Certified correlations of the spin-(½, 1, ½) Heisenberg three-leg ladder

Each cell n ∈ ℤ has spins aₙ, bₙ and cₙ of lengths ½, 1 and ½ (ħ = 1), and

H = Σₙ [aₙ·aₙ₊₁ + bₙ·bₙ₊₁ + cₙ·cₙ₊₁ + aₙ·bₙ + bₙ·cₙ].

Bound the mean of O = aₙ·aₙ₊₁, averaged over n, in every ground state, and then other correlations.

Bounds, including those on probabilities, are rounded outwards (lower ones down, upper ones up). Widths and probabilities come from the printed bounds.

The spectrum of O runs from −0.75 to 0.25. A matrix-product state of bond dimension χ = 48 has energy at most U = −3.23 per cell. A ground state of H is a trial state for H + tΣₙO, so if that operator's energy is at least L(t), then t⟨O⟩ ≥ L(t) − U.

For t = −2, that operator is the sum of the translates of

K = −a₂·a₃ + 0.4 b₁·b₂ + 0.6 b₂·b₃ + c₁·c₂ + 0.75 a₂·b₂ + 0.25 a₃·b₃ + 0.25 b₁·c₁ + 0.75 b₂·c₂.

The lowest sectors of K begin at −2.680 for total spin 0, −3.1181 for 1 and −3.102 for 2. So ⟨O⟩ ≤ (−3.119 + 3.23)/(−2) ≤ −0.055.

Averaged over translations, any state's density matrix on the consecutive sites b₁, c₁, a₂, b₂, c₂, a₃, b₃, c₃, a₄ (written b₁…a₄) has equal marginals on its first and last six spins. Minimizing the energy over all such matrices, at round values of t picked with hindsight from the optimization below, gives:

t | L(t) | ⟨O⟩
−5 | −3.541 | ≤ 0.063
−2 | −2.898 | ≤ −0.166
−1 | −3.042 | ≤ −0.188
2 | −4.220 | ≥ −0.495
5 | −5.626 | ≥ −0.480
10 | −8.065 | ≥ −0.484

With t optimized for each side, and shown rounded, the interval closes as follows. Each row rests on separate certificates, which are not printed. At infinite t, H drops out, which leaves a bound on O alone, such as an end of its spectrum. Widths are fractions of the operator's spectral range.

best cluster tried of each length, by L(0) | L(0) | best t (lower, upper) | ⟨O⟩ | width | time
a₁…c₂ | −4.051 | ∞, −1.68 | −0.75 to 0.047 | 80% | 0.1 s
b₁…b₃ | −3.578 | ∞, −1.428 | −0.75 to −0.114 | 64% | 0.1 s
a₁…b₃ | −3.496 | 9.7, −1.607 | −0.492 to −0.128 | 36% | 0.3 s
b₁…a₄ | −3.380 | 4.8, −1.52 | −0.480 to −0.212 | 27% | 0.9 s

Without any U, b₁…a₄ allows −0.501 to 0.25; with U = −2.49999 (χ = 1), −0.501 to 0.192; with U = −2.947 (χ = 2), −0.501 to −0.040; with U = −3.064 (χ = 4), −0.498 to −0.110; with U = −3.192 (χ = 8), −0.486 to −0.188.

The same method bounds other means. The last two columns, from the density matrix that gives L(0) and from the trial state, are uncertified.

operator | spectral range | proved on b₁…a₄ | width | at L(0) | trial state
aₙ·aₙ₊₁ | 1 | −0.480 to −0.212 | 27% | −0.372 | −0.347
bₙ·bₙ₊₁ | 3 | −1.425 to −0.994 | 14% | −1.272 | −1.178
aₙ·bₙ | 1.5 | −0.910 to −0.303 | 40% | −0.691 | −0.679
cₙ·aₙ₊₁ | 1 | −0.408 to −0.010 | 40% | −0.217 | −0.207
aₙ·cₙ | 1 | 0.035 to 0.25 | 22% | 0.209 | 0.217
bₙ·aₙ₊₁ | 1.5 | 0.206 to 0.5 | 20% | 0.456 | 0.437
aₙ·bₙ₊₁ | 1.5 | 0.206 to 0.5 | 20% | 0.483 | 0.437
cₙ·aₙ₊₂ | 1 | −0.036 to 0.25 | 29% | 0.207 | 0.163
bₙ·aₙ₊₂ | 1.5 | −0.693 to −0.074 | 41% | −0.450 | −0.354

These averages over n have consequences. The spins aₙ and bₙ add up to ½ with mean probability 53.5 to 94.0%. The sign of ⟨cₙ·aₙ₊₂⟩ stays open.